Closed-form bounds for a C₂₁H₁₅ radical with four hexagons in the Hubbard model

The molecule is C₂₁H₁₅, with the SMILES [CH2]c1cccc(-c2ccc3cc4ccccc4cc3c2)c1. Its 21 carbons, numbered in that order, have one π orbital each, and the 24 bonds are 1–2–…–20, 2–21, 6–21, 7–20, 10–19 and 12–17. The Hamiltonian is H = −t Σ hᵢⱼ + U Σ nᵢ↑nᵢ↓, where hᵢⱼ = Σσ (c†ᵢσ cⱼσ + h.c.) hops along a bond. Here t = 1 and U = 3, so energies are in units of t.

We bracket E₀, the lowest energy of this finite lattice model with 21 π electrons, from the bond graph and its spectrum. Working figures are rounded, while bounds come from interval arithmetic.

Bounds are rounded outwards (lower ones down, upper ones up), and working figures to the nearest. Gaps and percentages come from the printed bounds.

The graph is bipartite, with the 11 atoms 1, 3, 5, 7, 9, 11, 13, 15, 17, 19 and 21 on one sublattice and 10 on the other, so by Lieb's theorem the ground state has spin 1/2. Its adjacency matrix A has one zero eigenvalue, and the others are ±x, where y = x² solves y¹⁰ − 24y⁹ + 242y⁸ − … + 112 = 0. So x = 2.4489, 2.2408, 1.9736, 1.5829, 1.4142, 1.2394, 1.1255, 1, 0.7878 and 0.3972. Dropping the repulsion gives E₀ ≥ −2Σx ≥ −28.421.

At half filling the repulsion equals 1.5Σ(nᵢ − 1)². Shared equally among each atom's bonds, it leaves 24 dimers, whose lowest states are singlets at w/2 − √(w²/4 + 4), with w the mean of 3/degree over the two ends.

degrees | bonds | w | energy ≥
1 and 3 | 1 | 2 | −1.2361
2 and 2 | 6 | 3/2 | −1.3861
2 and 3 | 14 | 5/4 | −1.4704
3 and 3 | 3 | 1 | −1.5616

These add up to −34.8231, worse than dropping the repulsion. Give each atom all of its repulsion and half of each hop. Its d neighbours act as one orbital with hopping √d/2, so that star's lowest energy is 0.75 − √(0.5625 + d). With one of degree 1, 13 of degree 2 and seven of degree 3, E₀ ≥ −0.5000 − 13×0.8508 − 7×1.1375 = −19.5229.

Langer and Mattis's bound splits H − 15.75 by spin, into two copies of Tσ + 0.75Σsᵢ(nᵢσ − ½), where Tσ is one spin's hopping and sᵢ = 2nᵢ,−σ − 1 = ±1 is conserved. With s the diagonal matrix of those signs, each is at least −½tr√(A² + 0.5625 − 0.75(As + sA)). Changing sign on one sublattice reverses only the last term, so by concavity it can be dropped:
E₀ ≥ 15.75 − tr√(A² + 0.5625) ≈ 15.75 − 2(2.5612 + 2.3630 + 2.1113 + 1.7516 + 1.6008 + 1.4487 + 1.3525 + 1.2500 + 1.0877 + 0.8487) − 0.75 = −17.7510, and the certified bound is E₀ ≥ −17.751.

For upper bounds, let the two spins fill the negative levels of −A with opposite staggered potentials ±Δ. At Δ = 0.9, with ω = √(x² + Δ²), each eigenvalue ±x contributes −x²/ω to the hopping energy and Δ/ω to the total staggered moment.

x | eigenvalues | ω | x²/ω | Δ/ω
2.4489 | 2 | 2.609 | 2.299 | 0.345
2.2408 | 2 | 2.415 | 2.079 | 0.373
1.9736 | 2 | 2.169 | 1.796 | 0.415
1.5829 | 2 | 1.821 | 1.376 | 0.494
1.4142 | 2 | 1.676 | 1.193 | 0.537
1.2394 | 2 | 1.532 | 1.003 | 0.587
1.1255 | 2 | 1.441 | 0.879 | 0.625
1.0000 | 2 | 1.345 | 0.743 | 0.669
0.7878 | 2 | 1.196 | 0.519 | 0.753
0.3972 | 2 | 0.984 | 0.160 | 0.915
0.0000 | 1 | 0.900 | 0.000 | 1.000

The hopping energy is −24.094, and the moment per atom is m = 0.5917. Each atom's double occupancy is (1 − mᵢ²)/4, and uneven moments only lower the total, so this spin-density wave's repulsion is at most 15.75(1 − m²) ≈ 10.236, and E₀ ≤ −13.857. A self-consistent unrestricted determinant reaches −13.950, with |n↑ − n↓| = 0.82 (1), 0.63 (11, 18, 21), 0.62 (20), 0.61 (3), 0.60 (5, 9, 13, 16), 0.59 (8), 0.57 (4, 14, 15), 0.49 (6, 7), 0.48 (2), 0.47 (10) and 0.46 (12, 17, 19) on the atoms in brackets.

A product of singlets puts the six-electron ground state on the hexagons {2, 3, 4, 5, 6, 21}, {7, 8, 9, 10, 19, 20} and {12, 13, 14, 15, 16, 17} (at most −4.4333 each), and leaves one electron on each of atoms 1, 11 and 18. The other six bonds average to zero, so E₀ ≤ −13.299.

With the unrestricted determinant, −17.751 ≤ E₀ ≤ −13.950, a gap of 27% of that state's binding energy from separate atoms. Redoing the closed-form constructions at other U gives:

U | E₀ ≥ | ≤ spin-density wave | ≤ product of singlets | gap to the best of these
0.5 | −26.063 | −25.801 | −21.825 | 1.0%
1 | −23.977 | −23.191 | −19.803 | 3.4%
2 | −20.498 | −18.067 | −16.228 | 13%
4 | −15.555 | −11.006 | −11.006 | 41%
8 | −10.096 | −5.860 | −6.144 | 64%
16 | −5.685 | −2.981 | −3.180 | 79%